Relaxation rate of a birth–death process with stimulated and spontaneous emission

A count n = 0, 1, 2, … rises by one at rate b(n) = 0.25n(n − 1) + (n + 1) (pairwise autocatalysis + stimulated and spontaneous emission) and falls by one at rate d(n) = 3n + 0.1n(n − 1)(n − 2) (decay + three-body loss). Bound the generator's gap Δ, with no cut-off on n.

Bounds are rounded outwards (lower ones down, upper ones up), and the constant B in Hardy's inequality is rounded up. Percentages come from the printed bounds.

For any observable f, the differences f(n+1) − f(n) decay under a tridiagonal matrix whose row n is −d(n), a(n) = b(n) + d(n+1), −b(n+1). Constants drop out, so its lowest level is Δ. A positive trial vector with successive ratios v(n) gives Chen's Barta-type bound Δ ≥ inf κ(n), κ = a(n) − d(n)/v(n−1) − b(n+1)v(n).
With v = 1, κ = 0.3n² − 0.8n + 2, and runs 2, 1.5, 1.6, 2.3, 3.6, 5.5, …. Its least value is at n = 1, so Δ ≥ 3/2.

From π(n+1)/π(n) = b(n)/d(n+1), the equilibrium π runs 0.662, 0.221, 0.074, 0.027, 0.010, 0.0039, …, with median 0. Hardy's inequality gives Δ ≥ 1/(4B), where B is the largest product of a tail's probability and the resistance Σ1/(πb) between it and the median. From the unrounded π, the largest is 0.3376 × 1.510 for n ≥ 1. So Δ ≥ 1/(4 × 0.51) ≥ 0.490.

To force κ ≥ x, take p(n) = b(n+1)v(n) from the pivots p(n) = a(n) − x − b(n)d(n)/p(n−1):
n | b | d | a | p at x = 1.94, rounded down | at 1.95, up
0 | 1 | 0 | 4 | 2.06 | 2.05
1 | 2 | 3 | 8 | 3.147 | 3.124
2 | 3.5 | 6 | 13.1 | 4.486 | 4.428
3 | 5.5 | 9.6 | 19.9 | 6.19 | 6.026
4 | 8 | 14.4 | 29 | 8.449 | 7.933
5 | 11 | 21 | 41 | 11.71 | 9.932
6 | 14.5 | 30 | 56.5 | 17.41 | 10.76
7 | 18.5 | 42 | 76.1 | 29.53 | 1.939
8 | 23 | 57.6 | 100.4 | – | −584.7
As p(7) ≥ b(8), continue with v = 1. Then κ(8 + j) − 1.94 ≥ 0.3j² + 4j + 12.86 ≥ 0, so Δ ≥ 1.94. The pivot −584.7 shows that a finite block has a level at or below 1.95, so Δ ≤ 1.95.

The same two tests, with x optimized:
pivots kept | tail v | Δ ≥ | Δ ≤ | width over the best upper bound | seconds
2 | 21/20 | 1.61 | 2.84 | 63% | 0.04
3 | 1 | 1.74 | 2.37 | 32% | 0.05
5 | 1 | 1.876 | 2.031 | 8.0% | 0.04
7 | 1 | 1.9382 | 1.959 | 1.1% | 0.04
9 | 1 | 1.94571 | 1.9474 | 0.087% | 0.04
10 | 1 | 1.94613 | 1.94655 | 0.022% | 0.04
12 | 1 | 1.94625 | 1.94628 | 0.0015% | 0.05

So 1.94625 ≤ Δ ≤ 1.94628, a width of 0.0015% of the upper bound. Hardy reaches 25% of that bound, and v = 1 reaches 77%. The test function n has ⟨b⟩/Var n ≈ 1.67/0.836, about 1.03 times that bound (uncertified).